Building the Kantorovich potential of six electrons on 11 sites of a triangular lattice

A finite lattice model has six electrons, at most one per site. Along two unit vectors at 60°, the sites are A (4,0), B (2,1), C (3,1), D (3,2), E (4,2), F (1,3), G (2,3), H (3,3), J (0,4), K (1,4), L (2,4):

      A
   B C
      D E
   F G H
  J K L

The Coulomb pair energy 60/r is rounded to w = 60, 35, 30, 23, 20, 17, 17, 15 at squared distances r² = 1, 3, 4, 7, 9, 12, 13, 16. The mean occupations are ρ = A 0.5, B 0.35, C 0.45, D 0.6, E 0.85, F 0.4, G 0.55, H 0.75, J 0.35, K 0.5, L 0.7. A plan is a mixture of configurations (lists of occupied sites) with these means, and V is the least mean repulsion of any plan. No quantum state with these occupations has less.

The pair energies are
   B  C  D  E  F  G  H  J  K  L
A 35 60 35 30 20 23 23 15 17 17
B    60 35 23 35 30 23 23 23 20
C       60 35 30 35 30 20 23 23
D          60 35 60 60 23 30 35
E             23 35 60 17 23 30
F                60 30 60 60 35
G                   60 35 60 60
H                      23 35 60
J                         60 30
K                            60

Given any potential u on the sites, call a configuration's repulsion minus its sum of u its net energy. If c is the lowest of the 462 net energies, averaging gives V ≥ c + Σ u_i ρ_i. Start from the Hartree potential Σ_{j≠i} w_ij ρ_j, rounded: u = A 149, B 166, C 205, D 247, E 187, F 207, G 257, H 233, J 164, K 211, L 205. The lowest is ABDFHK, with c = 496 − 149 − 166 − 247 − 207 − 233 − 211 = −717, so V ≥ −717 + 1237.3 = 520.3.

If every lowest configuration has at most k electrons in a set S, but ρ(S) > k, raising u on S by δ gains δ(ρ(S) − k), until a fuller configuration ties. Each step scans many sets for an S with a large gain. It lists the configurations that are lowest, then one that ties with them soonest and its present net energy. A site written twice counts double, and is raised by 2δ.
1. S = EHL has ρ = 2.3 but gets 1 from ABDFHK. BDEGJL has 2 there, at 516 − 166 − 247 − 187 − 257 − 164 − 205 = −710, so δ = 7. Now u = (149, 166, 205, 247, 194, 207, 257, 240, 164, 211, 212), c = −724, V ≥ 529.4.
2. S = EHKL has ρ = 2.8 but gets 2 from ABDFHK, BDEGJL. CEGHJK has 3 there, at 551 − 205 − 194 − 257 − 240 − 164 − 211 = −720, so δ = 4. Now u = (149, 166, 205, 247, 198, 207, 257, 244, 164, 215, 216), c = −732, V ≥ 532.6.
3. S = DEH has ρ = 2.2 but gets 2 from ABDFHK, BDEGJL, CEGHJK. BDEFHK has 3 there, at 555 − 166 − 247 − 198 − 207 − 244 − 215 = −722, so δ = 10. Now u = (149, 166, 205, 257, 208, 207, 257, 254, 164, 215, 216), c = −752, V ≥ 534.6.
4. S = AEKL has ρ = 2.55 but gets 2 from ABDFHK, BDEFHK, BDEGJL, CDEFHK, CEGHJK. ABDHKL has 3 there, at 508 − 149 − 166 − 257 − 254 − 215 − 216 = −749, so δ = 3. Now u = (152, 166, 205, 257, 211, 207, 257, 254, 164, 218, 219), c = −758, V ≥ 536.25.
5. S = ACFGL has ρ = 2.6 but gets at most 2 from ABDFHK, ABDHKL, ABEGHK, ADEFHK, BDEFHK, BDEGJL, CDEFHK, CEGHJK. ABDFHL has 3 there, at 498 − 152 − 166 − 257 − 207 − 254 − 219 = −757, so δ = 1. Now u = (153, 166, 206, 257, 211, 208, 258, 254, 164, 218, 220), c = −760, V ≥ 536.85.
6. S = ACDEGKL has ρ = 4.15 but gets at most 4 from ABDFHK, ABDFHL, ABDHKL, ABEGHK, ADEFHK, BDEGJL, CDEFHK, CEFHKL, CEGHJK, CEGHJL. ADEGJL has 5 there, at 505 − 153 − 257 − 211 − 258 − 164 − 220 = −758, so δ = 2. Now u = (155, 166, 208, 259, 213, 208, 260, 254, 164, 220, 222), c = −768, V ≥ 537.15.
7. S = ABCDEFGHL has ρ = 5.15 but gets at most 5 from ABDHKL, ABEGHK, ADEFHK, ADEGJL, BDEGJL, CDEFHK, CDEFKL, CDEGJL, CEFHKL, CEGHJK, CEGHJL. ABDFHL has 6 there, at 498 − 155 − 166 − 259 − 208 − 254 − 222 = −766, so δ = 2. Now u = (157, 168, 210, 261, 215, 210, 262, 256, 164, 220, 224), c = −778, V ≥ 537.45.
8. S = ABCDDEEFGGHHKLL has ρ = 9.1 but gets 9 from ABDFHL, ABDHKL, ABEGHK, ADEFHK, ADEGJL, BDEGJL, CDEFHK, CDEFKL, CDEGJL, CEFHKL, CEGHJL. ADEFGL has 10 there, at 558 − 157 − 261 − 215 − 210 − 262 − 224 = −771, so δ = 7. Now u = (164, 175, 217, 275, 229, 217, 276, 270, 164, 227, 238), c = −841, V ≥ 538.15.
9. S = ABCDEEHL has ρ = 5.05 but gets 5 from ABDFHL, ABDHKL, ABEGHK, ADEFGL, ADEFHK, ADEGJL, BDEGJL, CDEFHK, CDEFKL, CDEGJL, CEFGHL, CEFHKL, CEGHJL. ADEFHL has 6 there, at 553 − 164 − 275 − 229 − 217 − 270 − 238 = −840, so δ = 1. Now u = (165, 176, 218, 276, 231, 217, 276, 271, 164, 227, 239), c = −846, V ≥ 538.2.

The lowest configurations can now be mixed into ρ, and such a plan attains the bound:
probability | configuration | repulsion | sum of u
0.2 | CDEGJL | 558 | 1404
0.15 | ABEGHK | 500 | 1346
0.15 | ADEFHK | 541 | 1387
0.1 | ABDHKL | 508 | 1354
0.1 | CEFHKL | 557 | 1403
0.1 | CEGHJL | 553 | 1399
0.05 | ABDFHL | 498 | 1344
0.05 | ADEGJL | 505 | 1351
0.05 | BDEFHL | 564 | 1410
0.05 | CEFGHL | 606 | 1452
Hence V = 0.2·558 + 0.15·500 + 0.15·541 + 0.1·508 + 0.1·557 + 0.1·553 + 0.05·498 + 0.05·505 + 0.05·564 + 0.05·606 = 538.2, which is 80.34 below the mean field, Σ_{i<j} w_ij ρ_i ρ_j ≈ 618.54. Relative to that 80.34, the gap was 22% initially, 7.0% after step 2, 1.7% after step 5, 0.93% after step 7 and 0.062% after step 8.

An error in the potential leaves the bound valid, at this price:
change | a lowest configuration | change in c | change in Σ u_i ρ_i | loss
u_E + 5 | ABEGHK | −5 | 4.25 | 0.75
u_E − 5 | ABDFHL | 0 | −4.25 | 4.25
u_L + 5 | ABDFHL | −5 | 3.5 | 1.5
u_L − 5 | ABEGHK | 0 | −3.5 | 3.5
u_G + 5 | ABEGHK | −5 | 2.75 | 2.25
u_G − 5 | ABDFHL | 0 | −2.75 | 2.75
u_K + 5 | ABDHKL | −5 | 2.5 | 2.5
u_K − 5 | ABDFHL | 0 | −2.5 | 2.5